Closed-form bounds for a C₂₄H₁₆ hydrocarbon with five hexagons in the Hubbard model

The molecule is C₂₄H₁₆, with the SMILES C=C1C=CC2=CC3=CC(C4=CC=CC=C4)=CC=C3C3=CC=CC1=C23. Its 24 carbons, numbered in that order, have one π orbital each, and the 28 bonds are 1–2–…–15, 16–17–…–24, 2–23, 5–24, 7–18, 9–16, 10–15 and 19–24. The Hamiltonian is H = −t Σ hᵢⱼ + U Σ nᵢ↑nᵢ↓, where hᵢⱼ = Σσ (c†ᵢσ cⱼσ + h.c.) hops along a bond. Here t = 1 and U = 3, so energies are in units of t.

We bracket E₀, the lowest energy of this finite lattice model with 24 π electrons, from the bond graph and its spectrum. Working figures are rounded, while bounds come from interval arithmetic.

Bounds are rounded outwards (lower ones down, upper ones up), and working figures to the nearest. Gaps and percentages come from the printed bounds.

The graph is bipartite, with the 12 atoms 1, 3, 5, 7, 9, 11, 13, 15, 17, 19, 21 and 23 on one sublattice and 12 on the other, so by Lieb's theorem the ground state has spin 0. Its adjacency matrix A has no zero eigenvalues, and the eigenvalues are ±x, where y = x² solves y¹² − 28y¹¹ + 337y¹⁰ − … + 100 = 0. So x = 2.5480, 2.2708, 2.0169, 1.7648, 1.6330, 1.3145, 1.1916, 1 (twice), 0.9236, 0.6272 and 0.3277. Dropping the repulsion gives E₀ ≥ −2Σx ≥ −33.237.

At half filling the repulsion equals 1.5Σ(nᵢ − 1)². Give each atom all of its repulsion and half of each hop. Its d neighbours act as one orbital with hopping √d/2, so that star's lowest energy is 0.75 − √(0.5625 + d). With one of degree 1, 14 of degree 2 and nine of degree 3, E₀ ≥ −0.5000 − 14×0.8508 − 9×1.1375 = −22.6487.

Langer and Mattis's bound splits H − 18 by spin, into two copies of Tσ + 0.75Σsᵢ(nᵢσ − ½), where Tσ is one spin's hopping and sᵢ = 2nᵢ,−σ − 1 = ±1 is conserved. With s the diagonal matrix of those signs, each is at least −½tr√(A² + 0.5625 − 0.75(As + sA)). Changing sign on one sublattice reverses only the last term, so by concavity it can be dropped:
E₀ ≥ 18 − tr√(A² + 0.5625) ≈ 18 − 2(2.6561 + 2.3914 + 2.1518 + 1.9176 + 1.7970 + 1.5134 + 1.4080 + 2×1.2500 + 1.1898 + 0.9777 + 0.8185) = −20.6426, and the certified bound is E₀ ≥ −20.643.

For upper bounds, let the two spins fill the negative levels of −A with opposite staggered potentials ±Δ. At Δ = 0.8, with ω = √(x² + Δ²), each eigenvalue ±x contributes −x²/ω to the hopping energy and Δ/ω to the total staggered moment.

x | eigenvalues | ω | x²/ω | Δ/ω
2.5480 | 2 | 2.671 | 2.431 | 0.300
2.2708 | 2 | 2.408 | 2.141 | 0.332
2.0169 | 2 | 2.170 | 1.875 | 0.369
1.7648 | 2 | 1.938 | 1.607 | 0.413
1.6330 | 2 | 1.818 | 1.467 | 0.440
1.3145 | 2 | 1.539 | 1.123 | 0.520
1.1916 | 2 | 1.435 | 0.989 | 0.557
1.0000 | 4 | 1.281 | 0.781 | 0.625
0.9236 | 2 | 1.222 | 0.698 | 0.655
0.6272 | 2 | 1.017 | 0.387 | 0.787
0.3277 | 2 | 0.865 | 0.124 | 0.925

The hopping energy is −28.808, and the moment per atom is m = 0.5457. Each atom's double occupancy is (1 − mᵢ²)/4, and uneven moments only lower the total, so this spin-density wave's repulsion is at most 18(1 − m²) ≈ 12.640, and E₀ ≤ −16.167. A self-consistent unrestricted determinant reaches −16.252, with |n↑ − n↓| = 0.81 (1), 0.63 (6), 0.61 (3, 8), 0.60 (4), 0.59 (16, 20, 22), 0.58 (11, 15, 17), 0.57 (13), 0.56 (12, 14, 21), 0.50 (2), 0.49 (9), 0.48 (10, 18, 23), 0.47 (5, 19) and 0.46 (7, 24) on the atoms in brackets.

The free determinant Φ can also be mixed with Σ(nᵢ↑ − ½)(nᵢ↓ − ½)Φ. Φ's bond orders pᵢⱼ = (sign A)ᵢⱼ run from 0.371 on 9–10 to 0.804 on 3–4. Before rounding, they have Σp⁴ = 4.2254 over all pairs and Σp³ = 6.3896 over bonds. By Wick's theorem the new state has norm² v = (24 + 2×4.2254)/16 = 2.0282, and lies (33.2362 + 2×6.3896)/(4v) = 5.6720 above Φ. This two-state mixture has about −15.2362 + 2.8360 − √(2.8360² + 9v), and gives E₀ ≤ −17.528.

A product of singlets puts the six-electron ground state on the hexagons {7, 8, 9, 16, 17, 18}, {10, 11, 12, 13, 14, 15} and {19, 20, 21, 22, 23, 24} (at most −4.4333 each) and the two-electron one on 1–2, 3–4 and 5–6 (1.5 − √6.25 = −1.0000 each). The other seven bonds average to zero, so E₀ ≤ −16.299.

With the two-state mixture, −20.643 ≤ E₀ ≤ −17.528, a gap of 18% of that state's binding energy from separate atoms. Redoing the closed-form constructions at other U, with Δ retuned (to 0, the free determinant, for U ≤ 2), gives:

U | E₀ ≥ | ≤ spin-density wave | ≤ two-state mixture | ≤ product of singlets | gap to the best of these
0.5 | −30.420 | −30.236 | −30.324 | −27.122 | 0.32%
1 | −27.946 | −27.236 | −27.573 | −24.487 | 1.4%
2 | −23.854 | −21.236 | −22.419 | −19.936 | 6.4%
4 | −18.086 | −12.828 | −12.763 | −13.491 | 34%
8 | −11.749 | −6.833 | 5.859 | −7.560 | 55%
16 | −6.625 | −3.478 | 42.638 | −3.919 | 69%